Using the spin of an open shell in a 2-RDM bound: 7 electrons in 6 orbitals of the radical [NH]C(F)=CO

The radical C₂H₃FNO (SMILES [NH]C(F)=CO, with its heavy atoms numbered from the left). Bond lengths in Å: N–C2 1.28; C2–C4 1.40; N–H6 1.01. We keep 7 electrons in 6 localized ROHF/6-31G orbitals of the doublet, and freeze the other 32. Filled in the mean field: 1 = σ(N–H6), 2 = sp(N), 3 = π(N–C2). Half filled: 4 = p(N) − p(C4). Empty: 5 = π*(N–C2–C4), 6 = σ*(N–H6).

H = Σ h_pq E_pq + ½ Σ (pq|rs)(E_pq E_rs − δ_qr E_ps), where E_pq = a_p†a_q + b_p†b_q, and a and b annihilate up and down electrons. Our bounds are for this finite model, defined by these rounded integrals, with h_pq = h_qp, (pq|rs) = (qp|rs) = (rs|pq) and all others zero. Repulsion integrals under 10 were replaced by their mean field. All energies are in millihartree.
h11 = −3677, h22 = −3456, h33 = −3023, h44 = −1954, h55 = −2322, h66 = −2567, h12 = −172, h16 = −520, h26 = −58, h34 = −391, h35 = −335, h45 = −500
(11|11) = 755, (11|22) = 508, (11|33) = 435, (11|44) = 251, (11|55) = 368, (11|66) = 678, (22|22) = 732, (22|33) = 464, (22|44) = 283, (22|55) = 397, (22|66) = 482, (33|33) = 483, (33|44) = 312, (33|55) = 452, (33|66) = 400, (44|44) = 426, (44|55) = 355, (44|66) = 236, (55|55) = 478, (55|66) = 342, (66|66) = 669
(12|12) = 31, (13|13) = 25, (14|14) = 10, (15|15) = 17, (16|16) = 171, (23|23) = 36, (24|24) = 13, (25|25) = 26, (26|26) = 30, (34|34) = 59, (35|35) = 116, (36|36) = 13, (45|45) = 85, (56|56) = 10
(11|12) = 26, (11|16) = 52, (11|26) = 37, (11|34) = 103, (11|35) = 96, (11|45) = 105, (22|12) = 29, (22|16) = 139, (22|34) = 106, (22|35) = 108, (22|45) = 106, (33|16) = 93, (33|34) = 50, (33|45) = 84, (44|16) = 43, (44|34) = −41, (44|45) = −66, (55|16) = 78, (55|35) = −42, (55|45) = 45, (66|12) = 17, (66|26) = 31, (66|34) = 93, (66|35) = 87, (66|45) = 94
(12|16) = 16, (12|26) = 25, (12|34) = 11, (12|35) = 18, (13|14) = 15, (13|15) = 19, (13|23) = 13, (13|25) = 13, (13|36) = 15, (13|56) = 14, (14|15) = 12, (15|23) = 13, (15|25) = 12, (15|36) = 12, (15|56) = 12, (16|34) = 32, (16|35) = 40, (16|45) = 32, (23|24) = 21, (23|25) = 27, (24|25) = 18, (34|35) = 57, (34|45) = 52, (35|45) = 11, (36|56) = 11

How cheaply can we narrow the window on the energy E of the lowest doublet, and how much comes from its spin alone? The variational 2-RDM (two-electron reduced density matrix) lower bound, or bootstrap, is a semidefinite program. Its unknowns are the one- and two-body moments (expectation values), and it minimizes ⟨H⟩ under conditions that the true state meets. The moments that it finds, the minimizer, need not be those of any state. They can be taken real, and averaged over spin rotations and the changes of orbitals' signs that leave H unchanged. For an open shell, averaging over rotations makes the program smaller but the bound weaker. We start with the sum rules ⟨N⟩ = 7, ⟨E_pq N⟩ = 7⟨E_pq⟩ and ⟨S²⟩ = ¾, and with ⟨O†O⟩ ≥ 0 for every O that removes two electrons (the P condition), adds two (Q) or moves one (G). Our plan from the start is to take the state with Sz = S in place of the average over rotations. In the first step we compare that with some cheap conditions, and then we set a target for the gap. At each later step we try further conditions, going on to larger ones, up to a limit, if none gains much. We shortlist them by their results, and from that list keep the cheapest that meets the target, or else the cheapest that gains at least nine tenths as much as the best.

For orbital 1, say, α1 = a1†a1, β1 = b1†b1, α1′ = 1 − α1, n1 = E11, m1 = 2 − n1, q1 = n1 − 1, S1 is its spin, and z1, s1 and d1 project on zero, single and double occupation. A configuration lists the number of electrons in each orbital. The upper bound comes from a trial state, here the lowest doublet eigenvector, at −13292.795. Its main configurations, with their weights rounded down, are 222100 93.8%, 221110 2.1%, 220120 1.7%, 022102 0.72%, 221200 0.57%, 220210 0.51%. Numbers are computed in floating point unless they are called proved. Proved bounds are rounded outwards. Unproved energies and gains can be off by 1 in their last digit, as we round them so that they add up. Working uses the printed numbers, an expectation value given without working uses the unrounded moments, and a 0 may be a small number rounded.

Step 1. P, Q and G give −13298.826, which leaves a gap of 6.031. We show a few of the moments, rounded, in units of 10⁻⁴. We mostly pick ones that differ a lot from the trial state's, or that a test below depends on.
moment | meaning | trial state | minimizer
d6 | σ*(N–H6) doubly occupied | 81 | 101
n5n6 | electrons in π*(N–C2–C4) times electrons in σ*(N–H6) | 31 | 195
S1·S4 | spin correlation of σ(N–H6) and orbital 4 | 0 | 47
S3·S6 | spin correlation of π(N–C2) and σ*(N–H6) | 4 | 20
S4·S6 | spin correlation of orbital 4 and σ*(N–H6) | 1 | 30
E53² | a pair from π(N–C2) to π*(N–C2–C4) | −2554 | −2818
E51E63 | electrons from σ(N–H6) to π*(N–C2–C4) and from π(N–C2) to σ*(N–H6) | −89 | −380
Against the trial state, the minimizer changes the terms of H that move no electrons by +7.49. Among the others, it saves most on moving a pair from π(N–C2) to π*(N–C2–C4) (−3.07), then two electrons from σ(N–H6) and π(N–C2) to π*(N–C2–C4) and σ*(N–H6) (−2.32), then a pair from σ(N–H6) to σ*(N–H6) (−2.04).

In this step we search separately for inequalities that involve the total spin, and reserve up to two numbered tests for them, even if other kinds of test promise more. To find the other numbered tests, we scan thousands of simple inequalities and equations at the minimizer, and pick a few that it breaks, favouring short ones with a large estimated gain.

(1) Let T = S1 + S6, the spin of σ(N–H6) and σ*(N–H6), and R = S − T. They must couple to spin ½, so T·S = ½(S² + T² − R²) is 0 if T² = 0, and otherwise has these ranges: T² = ¾, −¼ to ¾; T² = 2, −½ to 1. So T² − T·S ≥ 0.
⟨T·R⟩ = ⟨S1·S2 + S1·S3 + S1·S4 + S1·S5 + S2·S6 + S3·S6 + S4·S6 + S5·S6⟩ = −6 + (−22) + 47 + 8 + 5 + 20 + 30 + (−12) = 70
With T·S = T² + T·R, ⟨T² − T·S⟩ = ⟨−T·R⟩ = −70, which is impossible. The trial state gives 10.8.

(2) While σ*(N–H6) holds one electron, the other orbitals have spin 0 or 1, to make ½ in all. Then S6·S = ½(S² + S6² − (S − S6)²) is ¾ or −¼. So S6·S ≤ ¾ s6.
⟨S6·S⟩ = ⟨¾ s6 + S1·S6 + S2·S6 + S3·S6 + S4·S6 + S5·S6⟩ = ¾(21) + (−17) + 5 + 20 + 30 + (−12) ≈ 42
⟨¾ s6 − S6·S⟩ = ¾(21) − 42 = −26.25, which is impossible. The trial state gives 16.7. Mixing in 26.25/42.95 ≈ 61% of the trial state would repair it, so alone it can close at most that much of the gap.

(3) X = β1′ + β4 + α6 − α1′ − β6 takes integer values, so X(X − 1) ≥ 0.
⟨½X(X − 1)⟩ = ⟨α1′ + β6 − α1′β1′ − α1′β4 + β1′β4 − α1′α6 + β1′α6 + α1′β6 − β1′β6 + β4α6 − β4β6 − α6β6⟩ = 111 + 112 − 96 − 69 + 38 − 109 + 97 + 97 − 109 + 44 − 64 − 101 = −49, which is impossible. The trial state gives 7.7.

Erdahl's T1 condition is ⟨O†O + OO†⟩ ≥ 0 for any sum O of products of three annihilators. The three-body terms cancel. T2 is like T1, but for products of a creator followed by two annihilators. Three sets in braces give the orbitals for each of O's three factors. Doublet or quartet limits O to that spin. We can ask that a few orbitals have a positive reduced density matrix, with only the electron numbers and spins that the other orbitals can complete. Its higher moments are new unknowns, shared with any other condition on those orbitals.
A condition's cost is its number of Lagrange multipliers: one for an equation or inequality, and r(r + 1)/2 for each spin block with r rows, which makes 2034 for P, Q and G. Its least eigenvalue is that of its matrix at the current minimizer, in the moments' units, with a row for each distinct product of operators. Its gain is the rise in the bound when we add it and solve again. A density matrix has a row for each allowed state. Higher moments are chosen to make the least eigenvalue as large as possible, even where kept conditions share them.
Instead of averaging over rotations, we can take the member |ψ⟩ of the multiplet with Sz = S. Its up and down moments are then separate unknowns, the sum rules say that N↑ − 4, N↓ − 3 and S₊ = Σ a_p†b_p annihilate it, and each block has one change in Sz instead of one spin.
To search for good orbitals for a type of condition, we estimate the gains of many choices, solve with up to three of the most promising, and list the best. Other candidates may just take the orbitals of a numbered test. In all we solve with 12 conditions, and list 9.
condition | cost | least eigenvalue | gain
(2) alone | 1 | – | 0.040
(1) alone | 1 | – | 0.210
(2) for every choice of orbitals | 6 | – | 0.066
(3) for every choice of orbitals | 60 | – | 0.261
density matrix of {1,4,6} | 104 | −5.1 | 0.312
density matrix of {3,4,5} | 104 | −10 | 2.048
quartet T2 on {1,5,6}†{1,5,6}{3,5,6} | 171 | −29 | 0.560
T1 on {4,5,6}{1,3,4,6}{1,3,5,6} | 796 | −81 | 2.890
P, Q and G for Sz = S | 5772 | – | 3.538
Taking Sz = S gains most in this table, but we put a low cap on the others' cost. Adding all of T1 instead would gain 4.472 at a cost of 2695. As planned, we take Sz = S from now on, and the gap falls to 2.493. We set a target of 0.3.

Step 2. The unit is now 10⁻⁵.
moment | meaning | trial state | minimizer
z1 | σ(N–H6) empty | 781 | 886
m1n6 | holes in σ(N–H6) times electrons in σ*(N–H6) | 3366 | 3801
n5n6 | electrons in π*(N–C2–C4) times electrons in σ*(N–H6) | 313 | 1287
α4 − β4 | spin density of orbital 4 | 95876 | 95752
α5 − β5 | spin density of π*(N–C2–C4) | 1725 | 1789

The negative eigenvalues of the whole T1 matrix, over spin orbitals, add up to −4290 in those units, with most weight on products of the orbitals 156 (10%), 136 (9%), 345 (7%) and 135 (7%). Those of T2 add up to −22623, led by 5†16 (4%), 6†16 (4%), 3†16 (4%) and 1†16 (4%).

(4) This tests the amplitude for moving two electrons from σ(N–H6) and π*(N–C2–C4) to π(N–C2) and σ*(N–H6) with the T2 operators u = a1†b1b6 and v = a3†b1b5, writing (u,v) for ⟨u†v + vu†⟩.
(u,u) = ⟨α1′β1β6 + α1β1′β6′⟩ = ⟨β1′ − α1′β1′ + α1′β6 − β1′β6⟩ = 1001 − 886 + 906 − 990 = 31
(v,v) = ⟨β1α3′β5 + β1′α3β5′⟩ = ⟨β1′ − β1′α3′ − β1′β5 + α3′β5⟩ = 1001 − 189 − 215 + 1825 = 2422
(u,v) = ⟨−a3†b6†b5a1⟩ = 540
For O = 5u − v, (O,O) = 25(31) + 2422 − 10(540) = −2203, which is impossible. The trial state gives 863.

(5) In a doublet, the spins of orbital 4 and π*(N–C2–C4) are correlated equally along every axis, since S4·S5 − 3 S4z S5z has spin 2, which can't couple ½ to ½.
⟨S4·S5 − 3 S4z S5z⟩ = ⟨−½ α4α5 + ½ β4α5 + ½ α4β5 − a4†b5†b4a5 − ½ β4β5⟩ = −½(2692) + ½(2055) + ½(2422) − 913 − ½(63) = −52, which is impossible.

(6) This tests the amplitude for moving a pair from σ(N–H6) to sp(N) with the T1 operators u = a1b1b6 and v = a2b2b6.
(u,u) = ⟨α1β1β6 + α1′β1′β6′⟩ = ⟨β6 + α1′β1′ − α1′β6 − β1′β6⟩ = 1009 + 886 − 906 − 990 = −1, which is already impossible
(v,v) = ⟨α2β2β6 + α2′β2′β6′⟩ = ⟨β6 + α2′β2′ − α2′β6 − β2′β6⟩ = 1009 + 147 − 82 − 98 = 976
(u,v) = ⟨a2†b2†b1a1⟩ = 301
For O = 4u − v, (O,O) = 16(−1) + 976 − 8(301) = −1448, which is impossible. The trial state gives 257. So alone it can close at most 1448/1705 ≈ 85% of the gap.

Braces limit O to some orbitals. Spin-resolved P, Q and G count only the part of O|ψ⟩ whose spin equals its Sz = M ≥ 0. With O′ = [S₊, O] and O″ = [S₊, O′], its squared norm is ⟨O†O⟩ − ⟨O′†O′⟩/(2M + 2) + ⟨O″†O″⟩/(2(2M + 2)(2M + 3)). The quadrupole sum rules say that all two-body operators of spin 2 have zero expectation in a doublet.
We solve with 16 conditions, and list 12.
condition | cost | least eigenvalue | gain
(6) alone | 1 | – | 0.162
(4) with any coefficients | 3 | −85 | 0.107
T2 on {1,4} | 116 | −53 | 0.004
quadrupole sum rules | 120 | – | 0.162
T2 on {1,3}†{1}{5,6} | 176 | −108 | 0.151
T1 on {1,2,3,6} | 620 | −102 | 0.485
T1 on {1,3,5,6} | 620 | −169 | 0.659
density matrices of {1,2,6}, {1,3,6} and {1,5,6} | 654 | – | 1.018
T2 on {1,6}†{1,6}{3,5} | 672 | −232 | 0.876
spin-resolved P | 786 | −25 | 0.026
spin-resolved Q | 786 | −47 | 0.016
spin-resolved G | 3294 | −226 | 0.271
We keep the density matrices of {1,2,6}, {1,3,6} and {1,5,6}, and the gap falls to 1.475.

Step 3.
moment | meaning | trial state | minimizer
n5n6 | electrons in π*(N–C2–C4) times electrons in σ*(N–H6) | 313 | 1040
α2 − β2 | spin density of sp(N) | 0 | 52
α4 − β4 | spin density of orbital 4 | 95876 | 95761
E31E65 | electrons from σ(N–H6) to π(N–C2) and from π*(N–C2–C4) to σ*(N–H6) | −1688 | −2391
E51E63 | electrons from σ(N–H6) to π*(N–C2–C4) and from π(N–C2) to σ*(N–H6) | −895 | −3370

The negative eigenvalues of T1 add up to −3298, led by 135 (10%), 156 (10%), 136 (10%) and 356 (8%). Those of T2 add up to −16524, led by 5†16 (4%), 6†16 (4%), 1†15 (3%) and 5†35 (3%).

(7) This tests the amplitude for moving two electrons from σ(N–H6) and π*(N–C2–C4) to π(N–C2) and σ*(N–H6) with the T2 operators u = a1†b1b6, v = a3†b1b5 and w = a5†b1b5.
(u,u) = ⟨α1′β1β6 + α1β1′β6′⟩ = ⟨β1′ − α1′β1′ + α1′β6 − β1′β6⟩ = 984 − 854 + 864 − 946 = 48
(v,v) = ⟨β1α3′β5 + β1′α3β5′⟩ = ⟨β1′ − β1′α3′ − β1′β5 + α3′β5⟩ = 984 − 207 − 191 + 1832 = 2418
(w,w) = ⟨β1α5′β5 + β1′α5β5′⟩ = ⟨β5 + β1′α5 − β1′β5 − α5β5⟩ = 2423 + 257 − 191 − 1825 = 664
(u,v) = ⟨−a3†b6†b5a1⟩ = 439
(u,w) = ⟨−a5†b6†b5a1⟩ = −59
(v,w) = ⟨a5†a3β1′ − a5†a3β5⟩ = −1 − 975 = −976
For O = 4u − v − w, (O,O) = 16(48) + 2418 + 664 − 8(439) − 8(−59) + 2(−976) = −1142, which is impossible. The trial state gives 500. So alone it can close at most 1142/1642 ≈ 70% of the gap.

We solve with 14 conditions, and list 11.
condition | cost | least eigenvalue | gain
(7) alone | 1 | – | 0.105
T1 on {1,6}{1,6}{3,5} | 116 | −178 | 0.311
T2 on {1,2} | 116 | 14 | 0.000
quadrupole sum rules | 120 | – | 0.165
density matrix of {3,4,5} | 218 | – | 0.165
T2 on {1,3,5}†{1}{5,6} | 384 | −67 | 0.151
T1 on {1,3,5,6} | 620 | −192 | 0.353
density matrices of {1,2,4}, {3,4,5} and {3,5,6} | 654 | – | 0.247
spin-resolved Q | 786 | −39 | 0.041
spin-resolved P | 786 | −45 | 0.023
spin-resolved G | 3294 | −241 | 0.173
The last addition has raised the gain of spin-resolved Q from 0.016 to 0.041. We keep T1 on {1,3,5,6}, and the gap falls to 1.122.

Step 4.
moment | meaning | trial state | minimizer
n5n6 | electrons in π*(N–C2–C4) times electrons in σ*(N–H6) | 313 | 695
q4n6 | excess electrons in orbital 4 times electrons in σ*(N–H6) | 21 | −28
α2 − β2 | spin density of sp(N) | 0 | 44
α4 − β4 | spin density of orbital 4 | 95876 | 95764
E31E65 | electrons from σ(N–H6) to π(N–C2) and from π*(N–C2–C4) to σ*(N–H6) | −1688 | −2019
Against the trial state, the minimizer changes the terms of H that move no electrons by +2.05. Among the others, it saves most on moving two electrons from σ(N–H6) and π(N–C2) to π*(N–C2–C4) and σ*(N–H6) (−0.56), then two electrons from σ(N–H6) and orbital 4 to π*(N–C2–C4) and σ*(N–H6) (−0.36), then two electrons from σ(N–H6) and sp(N) to π*(N–C2–C4) (−0.34).

The negative eigenvalues of T1 add up to −1974, led by 345 (8%), 135 (7%), 446 (6%) and 235 (6%). Those of T2 add up to −10704, led by 5†16 (3%), 5†35 (3%), 6†35 (3%) and 3†35 (3%).

(8) This tests the amplitude for moving two electrons from σ(N–H6) and π*(N–C2–C4) to π(N–C2) and σ*(N–H6) with the T2 operators u = a1†b1b6, v = a2†b2b6, w = a3†b1b3 and x = a3†b1b5.
(u,u) = ⟨α1′β1β6 + α1β1′β6′⟩ = ⟨β1′ − α1′β1′ + α1′β6 − β1′β6⟩ = 47
(v,v) = ⟨α2′β2β6 + α2β2′β6′⟩ = ⟨β2′ − α2′β2′ + α2′β6 − β2′β6⟩ = 49
(w,w) = ⟨β1α3′β3 + β1′α3β3′⟩ = ⟨α3′ − β1′α3′ + β1′β3′ − α3′β3′⟩ = 240
(x,x) = ⟨β1α3′β5 + β1′α3β5′⟩ = ⟨β1′ − β1′α3′ − β1′β5 + α3′β5⟩ = 2536
(u,v) = ⟨−a1†b2†b1a2⟩ = −21
(u,w) = ⟨−a3†b6†b3a1⟩ = −29
(u,x) = ⟨−a3†b6†b5a1⟩ = 341
(v,w) = 0
(v,x) = 0
(w,x) = ⟨−b5†b3β1′ + b5†b3α3′⟩ = −560
For O = 10u + 3v − 3w − 2x, (O,O) = 100(47) + 9(49) + 9(240) + 4(2536) + 60(−21) − 60(−29) − 40(341) − 18(0) − 12(0) + 12(−560) = −2435, which is impossible. The trial state gives 1378.

(9) This tests the amplitude for moving two electrons from σ(N–H6) and π*(N–C2–C4) to orbital 4 and σ*(N–H6) with the T1 operators u = a4b4b6, v = b1b4a5, w = b1a3b4 and x = b3a4b6.
(u,u) = ⟨α4β4β6 + α4′β4′β6′⟩ = ⟨1 − α4 − β4 − β6 + α4β4 + α4β6 + β4β6⟩ = 17
(v,v) = ⟨β1β4α5 + β1′β4′α5′⟩ = ⟨β1′ − β1′β4 − β1′α5 + β4α5⟩ = 2707
(w,w) = ⟨β1α3β4 + β1′α3′β4′⟩ = ⟨β4 + β1′α3′ − β1′β4 − α3′β4⟩ = 2195
(x,x) = ⟨β3α4β6 + β3′α4′β6′⟩ = ⟨β3′ − β3′α4 − β3′β6 + α4β6⟩ = 2223
(u,v) = ⟨−a4†b6†b1a5⟩ = −389
(u,w) = ⟨a4†b6†b1a3⟩ = −58
(u,x) = ⟨b4†b3 − b4†b3α4 − b4†b3β6⟩ = 226
(v,w) = ⟨a5†a3β1′ − a5†a3β4⟩ = −513
(v,x) = 0
(w,x) = 0
For O = 13u + 2v + w − x, (O,O) = 169(17) + 4(2707) + 2195 + 2223 + 52(−389) + 26(−58) − 26(226) + 4(−513) − 4(0) − 2(0) = −11545, which is impossible. The trial state gives 2628.

We solve with 31 conditions, and list 12. From a long list like this one we also drop some at random, but never the best of all.
condition | cost | least eigenvalue | gain
(8) with any coefficients | 10 | −21 | 0.021
T2 on {1,2} | 116 | 8.9 | 0.000
T1 on {1,6}{1,6}{3,5} | 116 | 0.40 | 0.000
quadrupole sum rules | 120 | – | 0.069
T1 on {4}{1,3,4}{3,5,6} | 410 | −73 | 0.037
spin-resolved P | 786 | −21 | 0.008
spin-resolved Q | 786 | −33 | 0.017
T2 on {1,6}†{1,6}{3,4,5} | 1488 | −84 | 0.209
T1 on {1,4,5}{3,4,5}{4,5,6} | 1592 | −81 | 0.147
T1 on {1,2,3,4,5} | 2660 | −49 | 0.307
spin-resolved G | 3294 | −132 | 0.071
T2 on {1,3,4,5,6}†{4,5}{3,4,5} | 3320 | −77 | 0.107
The last addition has cut the gain of T1 on {1,6}{1,6}{3,5} from 0.311 to 0.000. We keep T1 on {1,2,3,4,5}, and the gap falls to 0.815.

Step 5.
moment | meaning | trial state | minimizer
m2 | holes in sp(N) | 163 | 246
n5n6 | electrons in π*(N–C2–C4) times electrons in σ*(N–H6) | 313 | 623
α4 − β4 | spin density of orbital 4 | 95876 | 95775
α5 − β5 | spin density of π*(N–C2–C4) | 1725 | 1753
E51E63 | electrons from σ(N–H6) to π*(N–C2–C4) and from π(N–C2) to σ*(N–H6) | −895 | −1606

The negative eigenvalues of T1 add up to −1225, led by 345 (8%), 135 (8%), 156 (7%) and 136 (7%). Those of T2 add up to −7031, led by 3†16 (4%), 5†16 (4%), 6†16 (4%) and 3†35 (3%).

(10) In a doublet, the spins of π(N–C2) and π*(N–C2–C4) are correlated equally along every axis, since S3·S5 − 3 S3z S5z has spin 2, which can't couple ½ to ½.
⟨S3·S5 − 3 S3z S5z⟩ = ⟨½ α3′α5 − ½ β3′α5 − ½ α3′β5 − a3†b5†b3a5 + ½ β3′β5⟩ = ½(2534) − ½(3745) − ½(1765) − (−309) + ½(2331) = −13.5, which is impossible.

T2′ extends T2 by letting each of its two squares add its own single annihilators, on any of the same orbitals, to O.
We solve with 13 conditions, and list 11.
condition | cost | least eigenvalue | gain
quadrupole sum rules | 120 | – | 0.047
spin-resolved P | 786 | −18 | 0.000
spin-resolved Q | 786 | −21 | 0.007
density matrices of {1,2,3}, {1,2,4}, {1,2,5} and {2,3,4} | 872 | – | 0.036
T2 on {1,6}†{1,6}{3,4,5} | 1488 | −69 | 0.168
T1 on {1,2,3,5,6} | 2660 | −42 | 0.130
spin-resolved G | 3294 | −122 | 0.052
T2 on {1,3,6}†{1,3,5}{3,5,6} | 4002 | −47 | 0.156
T2 on {1,3,5,6} | 8432 | −65 | 0.186
all of T1 | 8610 | −102 | 0.376
T2′ on {1,3,5,6} | 9912 | −87 | 0.211
We keep all of T1, and the gap falls to 0.439.

Step 6.
moment | meaning | trial state | minimizer
m2 | holes in sp(N) | 163 | 234
m2n6 | holes in sp(N) times electrons in σ*(N–H6) | 125 | 261
α3 − β3 | spin density of π(N–C2) | 2382 | 2412
α4 − β4 | spin density of orbital 4 | 95876 | 95794
E51E63 | electrons from σ(N–H6) to π*(N–C2–C4) and from π(N–C2) to σ*(N–H6) | −895 | −1383

The negative eigenvalues of T2 add up to −2138, led by 6†16 (5%), 1†16 (5%), 3†35 (5%) and 1†13 (4%).

(11) In a doublet, the spins of sp(N) and orbital 4 are correlated equally along every axis, since 3 S2z S4z − S2·S4 has spin 2, which can't couple ½ to ½.
⟨3 S2z S4z − S2·S4⟩ = ⟨−½ α2′α4 + ½ β2′α4 + ½ α2′β4 + a2†b4†b2a4 − ½ β2′β4⟩ = −½(96) + ½(92) + ½(32) + 4 − ½(49) = −6.5, which is impossible.

We solve with 7 conditions, and list 6.
condition | cost | least eigenvalue | gain
quadrupole sum rules | 120 | – | 0.016
density matrix of {1,2,3} | 218 | – | 0.028
spin-resolved Q | 786 | −11 | 0.005
spin-resolved P | 786 | −0.10 | 0.000
spin-resolved G | 3294 | −17 | 0.019
T2′ on {1,3,4,5,6}†{1,5,6}{1,3,4,5} | 26250 | −48 | 0.172
We keep T2′ on {1,3,4,5,6}†{1,5,6}{1,3,4,5}, and the gap falls to 0.267.

That meets the target. All three spin-resolved conditions and the quadrupole sum rules, in place of our additions, would leave 2.059. Leaving out each addition in turn would lose 0.025, 0.000, 0.000, 0.107 and 0.172. So T1 on {1,2,3,4,5}, the costliest that the target can spare, could now be dropped, which would save 2660 and leave a gap of 0.267. For comparison, P, Q and G for Sz = S would leave 0.508 with all of T1 at a cost of 8610, or 0.033 with all of T2′ at a cost of 109632.

For the conditions that we kept, the Lagrange multipliers write H as a constant plus terms with nonnegative expectation values (a sum-of-squares certificate, too long to print). Rounding them and the trial state, checking in exact arithmetic and rounding the result outwards proves −13293.063 ≤ E ≤ −13292.795.
Evaluating the certificate in the trial state shows where the remaining gap is, rounded so as to add up: 0.011 in P, 0.022 in Q, 0.093 in G, 0.017 in the density matrices of {1,2,6}, {1,3,6} and {1,5,6}, 0.061 in all of T1 and 0.063 in T2′ on {1,3,4,5,6}†{1,5,6}{1,3,4,5}. The other conditions have under 0.001 each.